A lower bound worked in full for BeCl₂, (4e, 4o)

The model geometry is linear, with these bond lengths in Å: each Be–Cl 1.81. H is the Coulomb Hamiltonian of 4 electrons in the 4 natural orbitals of a ¹Ag CASSCF/cc-pVDZ solution, with 17 inner orbitals (6 ag, 2 b₂g, 2 b₃g, 5 b₁u, 1 b₂u, 1 b₃u) kept full.

Orbitals (D2h labels; main atomic weights):
1 (b₂u), 2 (b₃u): π(Be–Cl); Cl 3p 96%
3 (b₂u), 4 (b₃u): Be 2pπ

With E_pq = Σ_σ a†_pσ a_qσ, and leaving out the constant energy of the nuclei and inner orbitals, H = Σ h_pq E_pq + ½ Σ (pq|rs)(E_pq E_rs − δ_qr E_ps). The integrals below, rounded to whole millihartrees (mEh), define this finite model, whose lower bounds say nothing about the continuum. Those not related to them by permutation symmetry are zero.
h₁₁ = −1394, h₂₂ = −1394, h₃₃ = −816, h₄₄ = −816, h₁₃ = 71, h₂₄ = 71
(11|11) = 322, (22|22) = 322, (33|33) = 331, (44|44) = 331, (11|22) = 296, (11|33) = 296, (11|44) = 280, (22|33) = 280, (22|44) = 296, (33|44) = 305
(12|12) = 13, (13|13) = 44, (14|14) = 5, (23|23) = 5, (24|24) = 44, (34|34) = 13
(11|13) = −27, (11|24) = −22, (12|14) = −3, (12|23) = −3, (12|34) = 8, (13|22) = −22, (13|24) = 34, (13|33) = 6, (13|44) = 4, (14|23) = 5, (14|34) = 1, (22|24) = −27, (23|34) = 1, (24|33) = 4, (24|44) = 6

Enclose its lowest singlet energy E by a trial state and a certificate short enough to check.

Energy bounds are rounded outwards (lower ones down, upper ones up), and floors on eigenvalues and the certificate's constant are rounded down. Gaps come from the printed energies.

The determinant Φ with occupations |2200⟩ has E₀ = 2h₁₁ + 2h₂₂ + (11|11) + (22|22) + 4(11|22) − 2(12|12) = −3774. These orthogonal functions have its spin:
E₃₁E₄₂Φ, with squared norm 4 and coupling to Φ 4(13|24) − 2(14|23) = 126
E₃₁²Φ/2, with coupling to Φ (13|13) = 44, lies −2h₁₁ + 2h₃₃ − (11|11) + (33|33) − 4(11|22) + 4(22|33) + 2(12|12) − 2(23|23) = 1117 above it
E₄₂²Φ/2, with coupling to Φ (24|24) = 44
On Φ and these, H − E₀ has the lower triangle [0; 126, 4708; 44, 120, 1117; 44, 120, 0, 1117]. The coefficients 1, −0.02, −0.04, −0.04 give E ≤ −3774 − 6.2384/1.0048 ≤ −3780.20. Full CI, which is numerically exact, gives E ≤ −3780.517, so the correlation energy E₀ − E is 6.517 mEh.

On 4 electrons, H is a sum over pairs of K = (h + h′)/3 + v, where h and h′ act on the pair's two electrons and v is their repulsion. A singlet has on average 3 singlet and 3 triplet pairs. Each costs at least K's lowest eigenvalue for its spin (the D condition). The normalized pair 11 has 2×(−1394)/3 + 322 = −607.3, and 12 has (−1394 − 1394)/3 + 296 ± 13. Here are K's blocks, as rounded lower triangles, each with a floor on its eigenvalues that was proved by exact elimination.
Singlet 11, 13, 22, 24, 33, 44: [−607.3; −4.7, −396.7; 13.0, −4.2, −607.3; −4.2, 13.0, −4.7, −396.7; 44.0, 42.0, 5.0, 1.4, −213.0; 5.0, 1.4, 44.0, 42.0, 13.0, −213.0] ≥ −624.3
Singlet 12, 14, 23, 34: [−620.3; −1.3, −451.7; −1.3, 42.0, −451.7; 39.0, 28.7, 28.7, −226.0] ≥ −624.4
Triplet 12, 14, 23, 34: [−646.3; 4.7, −461.7; −4.7, −26.0, −461.7; 29.0, 26.7, −26.7, −252.0] ≥ −648.6
Triplet 13, 24: [−484.7; 3.0, −484.7] ≥ −487.7
So E ≥ −3×624.4 − 3×648.6 = −3819.0, a gap of 591% of the correlation energy.

Holes give the Q condition. The full shell has the Fock elements F₁₁ = −1394 + 322 + 2×296 − 13 + 2×296 − 44 + 2×280 − 5 = 610, F₂₂ = −1394 + 322 + 2×296 − 13 + 2×280 − 5 + 2×296 − 44 = 610, F₃₃ = −816 + 331 + 2×296 − 44 + 2×280 − 5 + 2×305 − 13 = 1215, F₄₄ = −816 + 331 + 2×280 − 5 + 2×296 − 44 + 2×305 − 13 = 1215, F₁₃ = 16 and F₂₄ = 16, and the energy tr(h + F) = −770. Its 4 holes have −F for h and the same repulsion, and form 3 singlet and 3 triplet pairs.
Singlet 11, 13, 22, 24, 33, 44: [−84.7; −45.7, −268.3; 13.0, −4.2, −84.7; −4.2, 13.0, −45.7, −268.3; 44.0, 0.9, 5.0, 1.4, −479.0; 5.0, 1.4, 44.0, 0.9, 13.0, −479.0] ≥ −495.9
Singlet 12, 14, 23, 34: [−97.7; −30.3, −323.3; −30.3, 42.0, −323.3; 39.0, −0.3, −0.3, −492.0] ≥ −495.9
Triplet 12, 14, 23, 34: [−123.7; −24.3, −333.3; 24.3, −26.0, −333.3; 29.0, −2.3, 2.3, −518.0] ≥ −520.2
Triplet 13, 24: [−356.3; 3.0, −356.3] ≥ −359.4
So E ≥ −770 − 3×495.9 − 3×520.2 = −3818.3, a gap of 580%.

Subtracting squares first does better. Let γ_pq = ⟨E_pq⟩ and Γ_pq,rs = Σ_στ ⟨a†_pσ a†_qτ a_sτ a_rσ⟩ = Γ_qp,sr = Γ_rs,pq in a real state, so that ⟨H⟩ = Σ h_pq γ_pq + ½ Σ (pr|qs) Γ_pq,rs. ‖B‖² is ⟨B†B⟩ summed over any spin components, and P†_pq = a†_p↑a†_q↓ + a†_q↑a†_p↓ (one term if p = q).
s₁ = ‖E₁₃ + 0.95E₂₄ + 0.09E₃₁ + 0.09E₄₂‖² = 0.0081γ₁₁ + 0.0081γ₂₂ + γ₃₃ + 0.9025γ₄₄ + 1.0081Γ₁₃,₃₁ + 0.9106Γ₂₄,₄₂ + 0.18Γ₁₁,₃₃ + 0.351Γ₁₂,₃₄ + 1.9162Γ₁₄,₃₂ + 0.171Γ₂₂,₄₄
s₂ = ‖P†₂₂ + 0.11P†₁₁ + 0.05P†₄₄ − 0.05P†₂₄‖² = 1.0196 − 0.0121γ₁₁ − 1.0025γ₂₂ − 0.005γ₄₄ + 0.105γ₂₄ + 0.00605Γ₁₁,₁₁ + 0.5Γ₂₂,₂₂ + 0.0025Γ₂₄,₂₄ + 0.0025Γ₂₄,₄₂ + 0.00125Γ₄₄,₄₄ + 0.11Γ₁₁,₂₂ − 0.011Γ₁₁,₂₄ + 0.0055Γ₁₁,₄₄ − 0.1Γ₂₂,₂₄ + 0.05Γ₂₂,₄₄ − 0.005Γ₂₄,₄₄
s₃ = ‖P†₁₂ − 0.06P†₂₃ + 0.04P†₃₄‖² = 2.0104 − γ₁₁ − 1.0036γ₂₂ − 0.0052γ₃₃ − 0.0016γ₄₄ + 0.12γ₁₃ + 0.0048γ₂₄ + Γ₁₂,₁₂ + Γ₁₂,₂₁ + 0.0036Γ₂₃,₂₃ + 0.0036Γ₂₃,₃₂ + 0.0016Γ₃₄,₃₄ + 0.0016Γ₃₄,₄₃ − 0.12Γ₁₂,₂₃ − 0.12Γ₁₂,₃₂ + 0.08Γ₁₂,₃₄ + 0.08Γ₁₂,₄₃ − 0.0048Γ₂₃,₃₄ − 0.0048Γ₂₃,₄₃
s₄ = ‖P†₁₁ − 0.06P†₁₃ + 0.04P†₃₃‖² = 1.0088 − 1.0036γ₁₁ − 0.0052γ₃₃ + 0.1248γ₁₃ + 0.5Γ₁₁,₁₁ + 0.0036Γ₁₃,₁₃ + 0.0036Γ₁₃,₃₁ + 0.0008Γ₃₃,₃₃ − 0.12Γ₁₁,₁₃ + 0.04Γ₁₁,₃₃ − 0.0048Γ₁₃,₃₃
s₅ = ‖E₁₄ − 0.56E₃₄ − 0.3E₁₂‖² = 0.09γ₂₂ + 1.3136γ₄₄ − 0.6γ₂₄ + 0.09Γ₁₂,₂₁ + Γ₁₄,₄₁ + 0.3136Γ₃₄,₄₃ − 0.6Γ₁₂,₄₁ + 0.336Γ₁₄,₂₃ − 1.12Γ₁₄,₄₃
s₆ = ‖E₂₃ − 0.06E₁₂‖² = 0.0036γ₂₂ + γ₃₃ + 0.0036Γ₁₂,₂₁ + Γ₂₃,₃₂ − 0.12Γ₁₃,₂₂
s₇ = ‖E₁₂ + 0.82E₃₄ + 0.76E₁₄‖² = γ₂₂ + 1.25γ₄₄ + 1.52γ₂₄ + Γ₁₂,₂₁ + 0.5776Γ₁₄,₄₁ + 0.6724Γ₃₄,₄₃ + 1.52Γ₁₂,₄₁ + 1.64Γ₁₄,₂₃ + 1.2464Γ₁₄,₄₃
s₈ = ‖P†₁₁ − 0.68P†₂₄ − 0.14P†₂₂ + 0.02P†₄₄‖² = 1.9448 − γ₁₁ − 0.482γ₂₂ − 0.4628γ₄₄ − 0.1632γ₂₄ + 0.5Γ₁₁,₁₁ + 0.0098Γ₂₂,₂₂ + 0.4624Γ₂₄,₂₄ + 0.4624Γ₂₄,₄₂ + 0.0002Γ₄₄,₄₄ − 0.14Γ₁₁,₂₂ − 1.36Γ₁₁,₂₄ + 0.02Γ₁₁,₄₄ + 0.1904Γ₂₂,₂₄ − 0.0028Γ₂₂,₄₄ − 0.0272Γ₂₄,₄₄
s₉ = ‖E₂₄ − 0.95E₁₃ + 0.01E₃₁‖² = 0.0001γ₁₁ + 0.9025γ₃₃ + γ₄₄ + 0.9026Γ₁₃,₃₁ + Γ₂₄,₄₂ − 0.019Γ₁₁,₃₃ + 0.02Γ₁₂,₃₄ − 1.9Γ₁₄,₃₂

In ⟨H⟩ − 151s₁ − 120s₂ − 53s₃ − 151.1s₄ − 50.8s₅ − 36.7s₆ − 15s₇ − 4s₈ − 29.6s₉, these coefficients change:
constant: −1.0196×120 − 2.0104×53 − 1.0088×151.1 − 1.9448×4 ≥ −389.12
γ₁₁: −1394 − 0.0081×151 + 0.0121×120 + 53 + 1.0036×151.1 + 4 − 0.0001×29.6 ≈ −1185.13
γ₂₂: −1394 − 0.0081×151 + 1.0025×120 + 1.0036×53 − 0.09×50.8 − 0.0036×36.7 − 15 + 0.482×4 ≈ −1239.51
γ₃₃: −816 − 151 + 0.0052×53 + 0.0052×151.1 − 36.7 − 0.9025×29.6 ≈ −1029.35
γ₄₄: −816 − 0.9025×151 + 0.005×120 + 0.0016×53 − 1.3136×50.8 − 1.25×15 + 0.4628×4 − 29.6 ≈ −1064.82
γ₁₃: 142 − 0.12×53 − 0.1248×151.1 ≈ 116.78
γ₂₄: 142 − 0.105×120 − 0.0048×53 + 0.6×50.8 − 1.52×15 + 0.1632×4 ≈ 137.48
Γ₁₁,₁₁: 161 − 0.00605×120 − 0.5×151.1 − 0.5×4 ≈ 82.72
Γ₁₂,₁₂: 296 − 53 = 243
Γ₁₂,₂₁: 13 − 53 − 0.09×50.8 − 0.0036×36.7 − 15 ≈ −59.7
Γ₁₃,₁₃: 296 − 0.0036×151.1 ≈ 295.46
Γ₁₃,₃₁: 44 − 1.0081×151 − 0.0036×151.1 − 0.9026×29.6 ≈ −135.48
Γ₁₄,₄₁: 5 − 50.8 − 0.5776×15 ≈ −54.46
Γ₂₂,₂₂: 161 − 0.5×120 − 0.0098×4 ≈ 100.96
Γ₂₃,₂₃: 280 − 0.0036×53 ≈ 279.81
Γ₂₃,₃₂: 5 − 0.0036×53 − 36.7 ≈ −31.89
Γ₂₄,₂₄: 296 − 0.0025×120 − 0.4624×4 ≈ 293.85
Γ₂₄,₄₂: 44 − 0.9106×151 − 0.0025×120 − 0.4624×4 − 29.6 ≈ −125.25
Γ₃₃,₃₃: 165.5 − 0.0008×151.1 ≈ 165.38
Γ₃₄,₃₄: 305 − 0.0016×53 ≈ 304.92
Γ₃₄,₄₃: 13 − 0.0016×53 − 0.3136×50.8 − 0.6724×15 ≈ −13.1
Γ₄₄,₄₄: 165.5 − 0.00125×120 − 0.0002×4 ≈ 165.35
Γ₁₁,₁₃: −54 + 0.12×151.1 ≈ −35.87
Γ₁₁,₂₂: 13 − 0.11×120 + 0.14×4 = 0.36
Γ₁₁,₂₄: −6 + 0.011×120 + 1.36×4 = 0.76
Γ₁₁,₃₃: 44 − 0.18×151 − 0.04×151.1 + 0.019×29.6 ≈ 11.34
Γ₁₁,₄₄: 5 − 0.0055×120 − 0.02×4 = 4.26
Γ₁₂,₂₃: −6 + 0.12×53 = 0.36
Γ₁₂,₃₂: −44 + 0.12×53 = −37.64
Γ₁₂,₃₄: 68 − 0.351×151 − 0.08×53 − 0.02×29.6 ≈ 10.17
Γ₁₂,₄₁: −6 + 0.6×50.8 − 1.52×15 = 1.68
Γ₁₂,₄₃: 10 − 0.08×53 = 5.76
Γ₁₃,₂₂: −6 + 0.12×36.7 ≈ −1.6
Γ₁₃,₃₃: 12 + 0.0048×151.1 ≈ 12.73
Γ₁₄,₂₃: 16 − 0.336×50.8 − 1.64×15 ≈ −25.67
Γ₁₄,₃₂: 68 − 1.9162×151 + 1.9×29.6 ≈ −165.11
Γ₁₄,₄₃: 2 + 1.12×50.8 − 1.2464×15 = 40.2
Γ₂₂,₂₄: −54 + 0.1×120 − 0.1904×4 ≈ −42.76
Γ₂₂,₄₄: 44 − 0.171×151 − 0.05×120 + 0.0028×4 ≈ 12.19
Γ₂₃,₃₄: 2 + 0.0048×53 ≈ 2.25
Γ₂₃,₄₃: 8 + 0.0048×53 ≈ 8.25
Γ₂₄,₄₄: 12 + 0.005×120 + 0.0272×4 ≈ 12.71
Sharing each, unrounded, among its equal moments gives new integrals, and a new K.
Singlet 11, 13, 22, 24, 33, 44: [−624.64; 2.16, −578.19; 0.36, −1.13, −624.42; 0.54, 13.00, 2.17, −599.51; 11.34, 36.52, 5.00, 1.41, −355.48; 4.26, 1.41, 12.19, 41.39, 13.00, −379.18] ≥ −625.21
Singlet 12, 14, 23, 34: [−624.92; 1.75, −524.45; 0.82, −95.39, −508.37; 7.96, 43.56, 28.17, −406.24] ≥ −625.21
Triplet 12, 14, 23, 34: [−505.51; 0.07, −415.52; −0.46, 69.72, −444.59; 2.20, 3.36, −25.91, −380.04] ≥ −505.55
Triplet 13, 24: [−307.22; 3.00, −349.01] ≥ −349.23
So E ≥ −389.12 − 3×625.21 − 3×505.55 = −3781.40, a gap of 14%, and with the short trial state −3781.40 ≤ E ≤ −3780.20.

What each square buys, with the weights optimized afresh each time:
square | E ≥ with those up to it | E ≥ with all but it
s₁ | −3810.2 | −3794.5
s₂ | −3809.8 | −3808.1
s₃ | −3805.3 | −3806.8
s₄ | −3783.7 | −3803.9
s₅ | −3782.5 | −3783.0
s₆ | −3781.8 | −3782.0
s₇ | −3781.7 | −3781.6
s₈ | −3781.5 | −3781.7
s₉ | −3781.3 | −3781.5

A semidefinite program over all squares of aa, a†a† and a†a (DQG) certifies −3780.540 (a gap of 0.35%, in 0.05 s). Adding T1 and T2′, the sums of two squares of cubic operators whose three-electron terms cancel, gives −3780.520 (a gap of 0.046%, in 0.1 s).